Bounds on the energy as the distance changes

Example 1: ZnS⁺ at 2.00 Å (doublet), in 6-31G

ZnS⁺, with its nuclei 2.00 Å apart along z. We keep 17 electrons in 26 localized ROHF/6-31G orbitals of the doublet, and freeze 28 core electrons. They are 8 filled, 1 half filled, 4 empty valence and 13 outer. We vary the distance, and find the orbitals anew at each point.

At each point H is the Hamiltonian in those orbitals, defined by its integrals rounded to doubles, and E₀ is its lowest doublet energy, in this finite basis and not the continuum. Energies are in millihartree, measured from −2174.66977 hartree. Hartree–Fock means the solution that our iterations reach, which need not be the lowest. Bounds are proved, rounding errors included, and other numbers are only computed. The bounds are rounded outwards, and the windows between them come from the printed numbers. A solve can stop short of its optimum, usually by under 0.1 millihartree, so two solves of the same program can differ slightly.

A lower bound L comes from a semidefinite program that writes H − L as a sum of squares, plus terms that vanish at this electron number and spin. The P, Q and G conditions supply the squares O†O in which O is a sum of terms a_p a_q (P), of terms a†_p a†_q (Q), or of terms a†_p a_q and a constant (G). The T2′ condition supplies (C + u)†(C + u) + (C + v)(C + v)†, whose three-body parts cancel. Here C is a sum of cubic terms a†_p a_q a_r, and u and v are sums of single annihilators. The T1 condition supplies C†C + CC† with C a sum of terms a_p a_q a_r. We take the state with S_z = S, and call cubic terms doublet or quartet as they change S_z by ½ or 3/2. The quartet part of T2′ has no u or v, so it is plain T2. The dual program minimizes the energy over one- and two-electron density matrices that give the vanishing terms a zero mean and no allowed square a negative one. No real state need have these relaxed density matrices. A square's mean is a quadratic form in its coefficients, so each condition says that this form's matrix has no negative eigenvalue. To write it, we normal-order the terms with respect to Hartree–Fock, and count distinct products of spin-orbital operators as orthonormal.

In the tables of lower bounds, each row adds its own conditions to P, Q and G. T2′ there means its doublet part. Some rows restrict the index triples pqr of C, but not u and v. Occupied means filled or half filled in Hartree–Fock, and outer orbitals are the empty ones beyond the valence shells. Before the bound comes the lowest eigenvalue of the added matrix at the relaxed density matrices of P, Q and G (in the last row, of T1 and the T2 quartet at those of T2′), in thousandths. A negative eigenvalue is a violation, and any above −0.05 is shown as 0. The charge is the net charge of S, from intrinsic atomic orbitals (built on a minimal ANO-RCC basis, with the valence p shell on Zn), with each outer orbital counted on its own atom.

Upper bounds come from selected-CI trial states of up to about a million determinants. For each state we try two or more choices of orbitals and starting point, suggested by a rough solve with the whole T2′ doublet, and keep the most promising. The number in brackets after each upper bound is the state's second-order perturbation correction, which estimates how far the bound is from the truth, unless the search has missed a lower state. Where a second-order correction has too many terms to sum, we estimate it from a random sample of them. After the rough solve, each solve starts near the trial state's density matrices or from an earlier solution, so a relaxed value that hardly affects the lower bound can stay too close to the trial state's.

To gauge the correlation, we look at some of the strongest pair excitations, which move both electrons of a filled orbital i to an empty one a. Each couples to Hartree–Fock by K = (ia|ia) and lies Δ above it, so mixing in that one alone changes the energy by Δ/2 − √(Δ²/4 + K²). We also test some standard approximations, for the same H, against the bounds, and round them towards the bounds. The Hartree–Fock and coupled-cluster equations have several solutions, and we give the ones that our iterations reach. Our Hartree–Fock solution need not be the lowest, and the approximations' errors depend on it. A leading U means that the method starts from unrestricted Hartree–Fock. Such a method mixes spins, so it may describe a lower state of another spin. We seek an unrestricted Hartree–Fock solution from ten random starts, go on with the most promising, and give it wherever it converges to more than 0.1 below the restricted one. We discard a search that doesn't converge, even if it has already gone far lower.

At 1.76 Å.
Hartree–Fock gives 80.3, and unrestricted 79.4 with ⟨S²⟩ = 0.76.
Pair excitations: dxy(Zn) → outer dxy(Zn) has K = 193 and Δ = 5254, which give −7.1; dxz(Zn) → outer dxz(Zn) has K = 193 and Δ = 5276, which give −7.1.
Approximations: MP2 −154.8, CCSD −141.7, CCSD(T) −146.8, UMP2 −155.0, UCCSD −141.7, UCCSD(T) −146.8.
The trial state has the natural occupations …, 1.97, 1.95, 1.00, 0.04, 0.03, … and the charge 0.20, and gives E₀ ≤ −146.2 (−0.84).
conditions | T2′ triples | lowest eigenvalue | E₀ ≥ | window | relaxed charge
P, Q and G alone | 0 | – | −196.8 | 50.6 | 0.26
T2 quartet | – | −12.7 | −183.1 | 36.9 | 0.25
T2′ with p empty and q and r occupied, or the reverse | 3978 | −9.0 | −184.3 | 38.1 | 0.26
T2′ with p occupied | 6084 | −23.9 | −177.3 | 31.1 | 0.24
T2′ in full | 17576 | −26.0 | −148.8 | 2.6 | 0.21
T2′, T1 and the T2 quartet | – | −0.2 | −148.8 | 2.6 | 0.21
Too low: MP2 by at least 6.0 and UMP2 by at least 6.2. Too high: CCSD by at least 4.5 and UCCSD by at least 4.5. Between the bounds or within 0.1 of them: CCSD(T) and UCCSD(T).

At 2.00 Å.
Hartree–Fock gives 0.0, and unrestricted −1.1 with ⟨S²⟩ = 0.77.
Pair excitations: dxy(Zn) → outer dxy(Zn) has K = 194 and Δ = 5244, which give −7.2; dxz(Zn) → outer dxz(Zn) has K = 194 and Δ = 5256, which give −7.2.
Approximations: MP2 −231.7, CCSD −220.4, CCSD(T) −225.3, UMP2 −231.9, UCCSD −220.4, UCCSD(T) −225.3.
The trial state has the natural occupations …, 1.97, 1.93, 0.99, 0.06, 0.03, … and the charge 0.17, and gives E₀ ≤ −224.8 (−0.78).
conditions | T2′ triples | lowest eigenvalue | E₀ ≥ | window | relaxed charge
P, Q and G alone | 0 | – | −270.4 | 45.6 | 0.23
T2 quartet | – | −16.8 | −258.6 | 33.8 | 0.22
T2′ with p empty and q and r occupied, or the reverse | 3978 | −9.6 | −259.4 | 34.6 | 0.24
T2′ with p occupied | 6084 | −26.0 | −254.1 | 29.3 | 0.22
T2′ in full | 17576 | −28.5 | −227.4 | 2.6 | 0.18
T2′, T1 and the T2 quartet | – | −0.5 | −227.3 | 2.5 | 0.18
Too low: MP2 by at least 4.4 and UMP2 by at least 4.6. Too high: CCSD by at least 4.4 and UCCSD by at least 4.4. Between the bounds or within 0.1 of them: CCSD(T) and UCCSD(T).

At 2.35 Å.
Hartree–Fock gives −14.4, and unrestricted −21.4 with ⟨S²⟩ = 1.13.
Pair excitations: σ(Zn–S) → σ*(Zn–S) has K = 89 and Δ = 712, which give −11.0; dxy(Zn) → outer dxy(Zn) has K = 194 and Δ = 5239, which give −7.2.
Approximations: MP2 −245.7, CCSD −238.1, CCSD(T) −243.0, UMP2 −239.7, UCCSD −238.4, UCCSD(T) −242.8.
The trial state has the natural occupations …, 1.97, 1.88, 0.99, 0.11, 0.03, … and the charge 0.17, and gives E₀ ≤ −242.9 (−0.57).
conditions | T2′ triples | lowest eigenvalue | E₀ ≥ | window | relaxed charge
P, Q and G alone | 0 | – | −283.9 | 41.0 | 0.23
T2 quartet | – | −23.0 | −274.0 | 31.1 | 0.22
T2′ with p empty and q and r occupied, or the reverse | 3978 | −11.1 | −275.6 | 32.7 | 0.24
T2′ with p occupied | 6084 | −34.3 | −271.2 | 28.3 | 0.22
T2′ in full | 17576 | −37.5 | −245.3 | 2.4 | 0.18
T2′, T1 and the T2 quartet | – | −1.5 | −245.1 | 2.2 | 0.18
Too low: MP2 by at least 0.6. Too high: CCSD by at least 4.8, UMP2 by at least 3.2, UCCSD by at least 4.5 and UCCSD(T) by at least 0.1. Between the bounds or within 0.1 of them: CCSD(T).

At 2.85 Å.
Hartree–Fock gives 20.4, and unrestricted −27.3 with ⟨S²⟩ = 1.75.
Pair excitations: σ(Zn–S) → σ*(Zn–S) has K = 102 and Δ = 371, which give −26.2; dxy(Zn) → outer dxy(Zn) has K = 194 and Δ = 5235, which give −7.2.
Approximations: MP2 −215.4, CCSD −217.0, CCSD(T) −222.2, UMP2 −229.0, UCCSD −218.2, UCCSD(T) −222.8.
The trial state has the natural occupations …, 1.98, 1.71, 1.00, 0.28, 0.02, … and the charge 0.17, and gives E₀ ≤ −222.3 (−0.50).
conditions | T2′ triples | lowest eigenvalue | E₀ ≥ | window | relaxed charge
P, Q and G alone | 0 | – | −262.0 | 39.7 | 0.26
T2 quartet | – | −25.8 | −253.4 | 31.1 | 0.25
T2′ with p empty and q and r occupied, or the reverse | 3978 | −3.8 | −257.3 | 35.0 | 0.27
T2′ with p occupied | 6084 | −51.5 | −252.6 | 30.3 | 0.25
T2′ in full | 17576 | −62.7 | −225.0 | 2.7 | 0.18
T2′, T1 and the T2 quartet | – | −3.4 | −224.8 | 2.5 | 0.18
Too low: UMP2 by at least 4.2. Too high: MP2 by at least 6.9, CCSD by at least 5.3, CCSD(T) by at least 0.1 and UCCSD by at least 4.1. Between the bounds or within 0.1 of them: UCCSD(T).

At 3.45 Å.
Hartree–Fock gives 65.0, and unrestricted −22.7 with ⟨S²⟩ = 1.75.
Pair excitations: σ(Zn–S) → σ*(Zn–S) has K = 108 and Δ = 206, which give −46.2; dxy(Zn) → outer dxy(Zn) has K = 194 and Δ = 5231, which give −7.2.
Approximations: MP2 −179.5, CCSD −196.4, CCSD(T) −202.6, UMP2 −221.6, UCCSD −209.2, UCCSD(T) −212.8.
The trial state has the natural occupations …, 1.98, 1.00, 1.00, 1.00, 0.02, … and the charge 0.16, and gives E₀ ≤ −209.1 (−0.45).
conditions | T2′ triples | lowest eigenvalue | E₀ ≥ | window | relaxed charge
P, Q and G alone | 0 | – | −243.4 | 34.3 | 0.23
T2 quartet | – | −20.5 | −236.2 | 27.1 | 0.21
T2′ with p empty and q and r occupied, or the reverse | 3978 | −1.8 | −240.3 | 31.2 | 0.24
T2′ with p occupied | 6084 | −46.4 | −237.2 | 28.1 | 0.22
T2′ in full | 17576 | −67.9 | −211.3 | 2.2 | 0.17
T2′, T1 and the T2 quartet | – | −5.0 | −211.1 | 2.0 | 0.17
Too low: UMP2 by at least 10.5 and UCCSD(T) by at least 1.7. Too high: MP2 by at least 29.6, CCSD by at least 12.7 and CCSD(T) by at least 6.5. Between the bounds or within 0.1 of them: UCCSD.

At 4.15 Å.
Hartree–Fock gives 98.6. Our unrestricted search doesn't converge to a solution more than 0.1 lower here, so we discard it, however low it has gone.
Pair excitations: σ(Zn–S) → σ*(Zn–S) has K = 112 and Δ = 144, which give −61.1; dyz(Zn) → outer dyz(Zn) has K = 194 and Δ = 5227, which give −7.2.
Approximations: MP2 −158.4, CCSD −191.7, CCSD(T) −195.0.
The trial state has the natural occupations …, 1.98, 1.00, 1.00, 1.00, 0.02, … and the charge 0.06, and gives E₀ ≤ −202.8 (−0.20).
conditions | T2′ triples | lowest eigenvalue | E₀ ≥ | window | relaxed charge
P, Q and G alone | 0 | – | −234.8 | 32.0 | 0.18
T2 quartet | – | −20.1 | −228.0 | 25.2 | 0.16
T2′ with p empty and q and r occupied, or the reverse | 3978 | −1.3 | −232.4 | 29.6 | 0.18
T2′ with p occupied | 6084 | −39.7 | −229.8 | 27.0 | 0.17
T2′ in full | 17576 | −65.0 | −205.0 | 2.2 | 0.09
T2′, T1 and the T2 quartet | – | −5.5 | −204.6 | 1.8 | 0.08
Too high: MP2 by at least 44.4, CCSD by at least 11.1 and CCSD(T) by at least 7.8.

At 5.10 Å.
Hartree–Fock gives 73.4. Our unrestricted search doesn't converge to a solution more than 0.1 lower here, so we discard it, however low it has gone.
Pair excitations: px(S) → pz(S) has K = 26 and Δ = −5, which give −28.6; s(S) → pz(S) has K = 104 and Δ = 949, which give −11.3.
Approximations: MP2 −133.6, CCSD −133.9, CCSD(T) −139.9.
The trial state has the natural occupations …, 1.99, 1.00, 1.00, 1.00, 0.01, … and the charge 0.01, and gives E₀ ≤ −198.4 (−0.10).
conditions | T2′ triples | lowest eigenvalue | E₀ ≥ | window | relaxed charge
P, Q and G alone | 0 | – | −232.1 | 33.7 | 0.18
T2 quartet | – | −19.8 | −225.8 | 27.4 | 0.17
T2′ with p empty and q and r occupied, or the reverse | 3978 | −2.8 | −229.5 | 31.1 | 0.18
T2′ with p occupied | 6084 | −25.4 | −228.9 | 30.5 | 0.18
T2′ in full | 17576 | −69.3 | −202.0 | 3.6 | 0.10
T2′, T1 and the T2 quartet | – | −13.5 | −200.7 | 2.3 | 0.05
Too high: MP2 by at least 64.8, CCSD by at least 64.5 and CCSD(T) by at least 58.5.

The best bounds put the energy relative to 2.00 Å in these intervals.
point | at least | at most
1.76 Å | 76.0 | 81.1
2.35 Å | −20.3 | −15.6
2.85 Å | 0.0 | 5.0
3.45 Å | 13.7 | 18.2
4.15 Å | 20.2 | 24.5
5.10 Å | 24.1 | 28.9
They prove that 2.35 Å is the lowest of these points.

Example 2: TiC at 1.96 Å (quintet), in 6-31G

The definitions and methods carry over from above, with every symbol now referring to this example.

TiC, with its nuclei 1.96 Å apart along z. We keep 8 electrons in 26 localized ROHF/6-31G orbitals of the quintet, and freeze 20 core electrons. They are 2 filled, 4 half filled, 4 empty valence and 16 outer. We vary the distance, and find the orbitals anew at each point.

At each point H is the Hamiltonian in those orbitals, defined by its integrals rounded to doubles, and E₀ is its lowest quintet energy, in this finite basis and not the continuum. Energies are in millihartree, measured from −886.01321 hartree.

In the tables of lower bounds, each row adds its own conditions to P, Q and G. Before the bound comes the lowest eigenvalue of the added matrix at the relaxed density matrices of P, Q and G, in thousandths. The charge is the net charge of C, from intrinsic atomic orbitals (built on a minimal ANO-RCC basis, with no 4p shell on Ti), with each outer orbital counted on its own atom.

Our Hartree–Fock solution need not be the lowest, and the approximations' errors depend on it.

At 1.73 Å.
Hartree–Fock gives 39.7, and unrestricted 19.0 with ⟨S²⟩ = 6.71.
Pair excitations: sd(Ti) → σ*(Ti–C) has K = 55 and Δ = 525, which give −5.7; sd(Ti) → outer px(Ti) has K = 49 and Δ = 436, which give −5.4.
Approximations: MP2 −42.0, CCSD −68.5, CCSD(T) −75.0, UMP2 −38.4, UCCSD −69.2, UCCSD(T) −74.3.
The trial state has the natural occupations 1.95, 1.76, 1.05, 0.99, 0.97, 0.89, 0.12, 0.10, … and the charge −0.47, and gives E₀ ≤ −122.9 (−0.12).
conditions | T2′ triples | lowest eigenvalue | E₀ ≥ | window | relaxed charge
P, Q and G alone | 0 | – | −168.6 | 45.7 | −0.43
T2 quartet | – | −16.9 | −161.3 | 38.4 | −0.43
T2′ with q and r occupied | 936 | −17.7 | −161.9 | 39.0 | −0.44
T2′ in full | 17576 | −77.9 | −127.8 | 4.9 | −0.46
Too high: MP2 by at least 80.9, CCSD by at least 54.4, CCSD(T) by at least 47.9, UMP2 by at least 84.5, UCCSD by at least 53.7 and UCCSD(T) by at least 48.6.

At 1.96 Å.
Hartree–Fock gives 0.0, and unrestricted −38.5 with ⟨S²⟩ = 6.81.
Pair excitations: sd(Ti) → outer py(Ti) has K = 52 and Δ = 404, which give −6.6; sd(Ti) → σ*(Ti–C) has K = 52 and Δ = 425, which give −6.3.
Approximations: MP2 −75.9, CCSD −111.4, CCSD(T) −118.1, UMP2 −88.9, UCCSD −118.0, UCCSD(T) −123.8.
The trial state has the natural occupations 1.96, 1.30, 1.28, 1.00, 0.95, 0.51, 0.48, 0.20, … and the charge −0.54, and gives E₀ ≤ −139.2 (−0.07).
conditions | T2′ triples | lowest eigenvalue | E₀ ≥ | window | relaxed charge
P, Q and G alone | 0 | – | −188.6 | 49.4 | −0.47
T2 quartet | – | −25.6 | −182.8 | 43.6 | −0.47
T2′ with q and r occupied | 936 | −19.9 | −182.8 | 43.6 | −0.47
T2′ in full | 17576 | −69.4 | −146.3 | 7.1 | −0.52
Too high: MP2 by at least 63.3, CCSD by at least 27.8, CCSD(T) by at least 21.1, UMP2 by at least 50.3, UCCSD by at least 21.2 and UCCSD(T) by at least 15.4.

At 2.25 Å.
Hartree–Fock gives 5.6, and unrestricted −49.8 with ⟨S²⟩ = 6.86.
Pair excitations: sd(Ti) → σ*(Ti–C) has K = 52 and Δ = 351, which give −7.5; sd(Ti) → outer py(Ti) has K = 51 and Δ = 387, which give −6.6.
Approximations: MP2 −68.0, CCSD −106.7, CCSD(T) −114.9, UMP2 −96.2, UCCSD −121.1, UCCSD(T) −125.2.
The trial state has the natural occupations 1.96, 1.58, 0.99, 0.98, 0.96, 0.96, 0.39, 0.04, … and the charge −0.57, and gives E₀ ≤ −132.1 (−0.03).
conditions | T2′ triples | lowest eigenvalue | E₀ ≥ | window | relaxed charge
P, Q and G alone | 0 | – | −180.5 | 48.4 | −0.46
T2 quartet | – | −37.5 | −175.5 | 43.4 | −0.47
T2′ with q and r occupied | 936 | −19.0 | −175.5 | 43.4 | −0.47
T2′ in full | 17576 | −80.6 | −140.9 | 8.8 | −0.53
Too high: MP2 by at least 64.1, CCSD by at least 25.4, CCSD(T) by at least 17.2, UMP2 by at least 35.9, UCCSD by at least 11.0 and UCCSD(T) by at least 6.9.

At 2.65 Å.
Hartree–Fock gives 41.9, and unrestricted −28.7 with ⟨S²⟩ = 6.84.
Pair excitations: sd(Ti) → outer py(Ti) has K = 50 and Δ = 370, which give −6.6; sd(Ti) → σ*(Ti–C) has K = 47 and Δ = 341, which give −6.4.
Approximations: MP2 −32.2, CCSD −99.8, CCSD(T) −110.1, UMP2 −73.6, UCCSD −97.6, UCCSD(T) −101.3.
The trial state has the natural occupations 1.96, 1.58, 0.99, 0.97, 0.97, 0.97, 0.39, 0.04, … and the charge −0.53, and gives E₀ ≤ −106.2 (−0.02).
conditions | T2′ triples | lowest eigenvalue | E₀ ≥ | window | relaxed charge
P, Q and G alone | 0 | – | −153.7 | 47.5 | −0.42
T2 quartet | – | −21.4 | −148.9 | 42.7 | −0.43
T2′ with q and r occupied | 936 | −14.3 | −149.0 | 42.8 | −0.42
T2′ in full | 17576 | −94.9 | −116.9 | 10.7 | −0.49
Too high: MP2 by at least 74.0, CCSD by at least 6.4, UMP2 by at least 32.6, UCCSD by at least 8.6 and UCCSD(T) by at least 4.9. Between the bounds or within 0.1 of them: CCSD(T).

At 3.10 Å.
Hartree–Fock gives 9.3, and unrestricted −3.2 with ⟨S²⟩ = 6.62.
Pair excitations: s(C) → pz(C) has K = 111 and Δ = 784, which give −15.4; s(Ti) → outer px(Ti) has K = 53 and Δ = 335, which give −8.2.
Approximations: MP2 −44.1, CCSD −76.1, CCSD(T) −79.0, UMP2 −47.8, UCCSD −75.9, UCCSD(T) −78.6.
The trial state has the natural occupations 1.95, 1.71, 0.99, 0.97, 0.97, 0.97, 0.24, 0.04, … and the charge −0.29, and gives E₀ ≤ −81.8 (0.00).
conditions | T2′ triples | lowest eigenvalue | E₀ ≥ | window | relaxed charge
P, Q and G alone | 0 | – | −128.3 | 46.5 | −0.31
T2 quartet | – | −24.4 | −123.6 | 41.8 | −0.32
T2′ with q and r occupied | 936 | −21.2 | −124.7 | 42.9 | −0.31
T2′ in full | 17576 | −107.9 | −93.3 | 11.5 | −0.34
Too high: MP2 by at least 37.7, CCSD by at least 5.7, CCSD(T) by at least 2.8, UMP2 by at least 34.0, UCCSD by at least 5.9 and UCCSD(T) by at least 3.2.

At 3.70 Å.
Hartree–Fock gives 10.0, and unrestricted 7.3 with ⟨S²⟩ = 6.19.
Pair excitations: s(C) → pz(C) has K = 116 and Δ = 767, which give −17.2; s(Ti) → outer px(Ti) has K = 55 and Δ = 318, which give −9.2.
Approximations: MP2 −38.3, CCSD −66.9, CCSD(T) −68.1, UMP2 −37.1, UCCSD −66.8, UCCSD(T) −68.0.
The trial state has the natural occupations 1.95, 1.82, 0.99, 0.99, 0.99, 0.99, 0.09, 0.05, … and the charge −0.08, and gives E₀ ≤ −68.8 (−0.01).
conditions | T2′ triples | lowest eigenvalue | E₀ ≥ | window | relaxed charge
P, Q and G alone | 0 | – | −107.0 | 38.2 | −0.21
T2 quartet | – | −25.1 | −102.3 | 33.5 | −0.21
T2′ with q and r occupied | 936 | −26.1 | −102.7 | 33.9 | −0.20
T2′ in full | 17576 | −95.6 | −77.1 | 8.3 | −0.17
Too high: MP2 by at least 30.5, CCSD by at least 1.9, CCSD(T) by at least 0.7, UMP2 by at least 31.7, UCCSD by at least 2.0 and UCCSD(T) by at least 0.8.

At 4.45 Å.
Hartree–Fock gives 10.3, and unrestricted 8.8 with ⟨S²⟩ = 6.03.
Pair excitations: s(C) → pz(C) has K = 118 and Δ = 761, which give −17.9; s(Ti) → outer px(Ti) has K = 56 and Δ = 313, which give −9.7.
Approximations: MP2 −36.3, CCSD −64.7, CCSD(T) −65.5, UMP2 −36.3, UCCSD −64.7, UCCSD(T) −65.5.
The trial state has the natural occupations 1.95, 1.84, 1.00, 1.00, 0.99, 0.99, 0.06, 0.05, … and the charge −0.01, and gives E₀ ≤ −65.9 (0.00).
conditions | T2′ triples | lowest eigenvalue | E₀ ≥ | window | relaxed charge
P, Q and G alone | 0 | – | −97.0 | 31.1 | −0.13
T2 quartet | – | −23.5 | −92.8 | 26.9 | −0.13
T2′ with q and r occupied | 936 | −26.3 | −92.6 | 26.7 | −0.11
T2′ in full | 17576 | −55.2 | −72.7 | 6.8 | −0.10
Too high: MP2 by at least 29.6, CCSD by at least 1.2, CCSD(T) by at least 0.4, UMP2 by at least 29.6, UCCSD by at least 1.2 and UCCSD(T) by at least 0.4.

The best bounds put the energy relative to 1.96 Å in these intervals.
point | at least | at most
1.73 Å | 11.4 | 23.4
2.25 Å | −1.7 | 14.2
2.65 Å | 22.3 | 40.1
3.10 Å | 45.9 | 64.5
3.70 Å | 62.1 | 77.5
4.45 Å | 66.5 | 80.4
They prove that the lowest of these points is 1.96 Å or 2.25 Å, but don't decide which.